Casimir inequalities for the spin-½ Heisenberg para-phenylene chain

Each cell n ∈ ℤ has spins aₙ, bₙ, cₙ, dₙ, fₙ and gₙ of length ½ (ħ = 1), and

H = Σₙ [−2 (aₙ·bₙ + aₙ·cₙ + bₙ·dₙ + cₙ·fₙ + dₙ·gₙ + fₙ·gₙ) + 3 gₙ·aₙ₊₁].

Bound the ground-state energy per cell, e, in exact rationals by adding angular momenta.

Bounds and percentage ranges are rounded outwards (lower ends down, upper ends up). The gap and percentages come from the printed bounds.

Averaged over n, let x = ⟨aₙ·bₙ + aₙ·cₙ + dₙ·gₙ + fₙ·gₙ⟩/4, y = ⟨bₙ·dₙ + cₙ·fₙ⟩/2 and z = ⟨gₙ·aₙ₊₁⟩, so that e = −8x − 4y + 3z. A block here is two groups of spins, with one coupling inside each and one between them. The pairs in a group of total length A add up to [A(A + 1) − Σs(s + 1)]/2, and groups of lengths A ≥ B have a scalar product in [−B(A + 1), AB]. A block's lowest level, averaged over its images under the lattice's symmetries, is a linear inequality on the means, and a linear program combines these.

Single bonds give x ≤ 1/4, y ≤ 1/4 and z ≥ −3/4, so e ≥ −2 − 1 − 9/4 = −21/4 = −5.25. Such blocks of three, four, five or six gain nothing in x, y and z alone.

All two-group blocks of up to six among seven consecutive spins (ordered a₁, b₁, c₁, d₁, f₁, g₁, a₂, …), with 14 unknowns, stay at −21/4.

From above, take products of blocks in which two groups at full length are coupled to their least total spin. The projection theorem gives the moments, and a bond between blocks has their product. Periods of 1 and 2 cells were searched.
- Single spins, repeated every two cells: point a₁, b₁, c₁, d₁, f₁, g₁ up and a₂, b₂, c₂, d₂, f₂, g₂ down. Then x = 1/4, y = 1/4 and z = −1/4, so e ≤ −15/4 = −3.75.
- Pairs: nothing lower was found.
- Up to five spins: nothing lower was found.

Numerically, weighted clusters of 13 spins certify e ≥ −4.422 (0.3 s for the best cluster tried), and a matrix-product state of bond dimension 32 certifies e ≤ −4.380 (2 s). The gap between the rational bounds −21/4 and −15/4 is 1.50, about 34% of |e| ≈ 4.380. By the numerical bounds, the rational lower bound's own error is 55 to 58% of that gap.

The matrix-product state has x = 0.210, y = 0.244 and z = −0.575 (uncertified). Its excess over −21/4 is the sum of each inequality's slack times its multiplier:

inequality | slack | multiplier | product
x ≤ 1/4 | 0.040 | 8 | 0.320
y ≤ 1/4 | 0.006 | 4 | 0.024
z ≥ −3/4 | 0.175 | 3 | 0.525

These products, from the rounded means, add up to 0.869.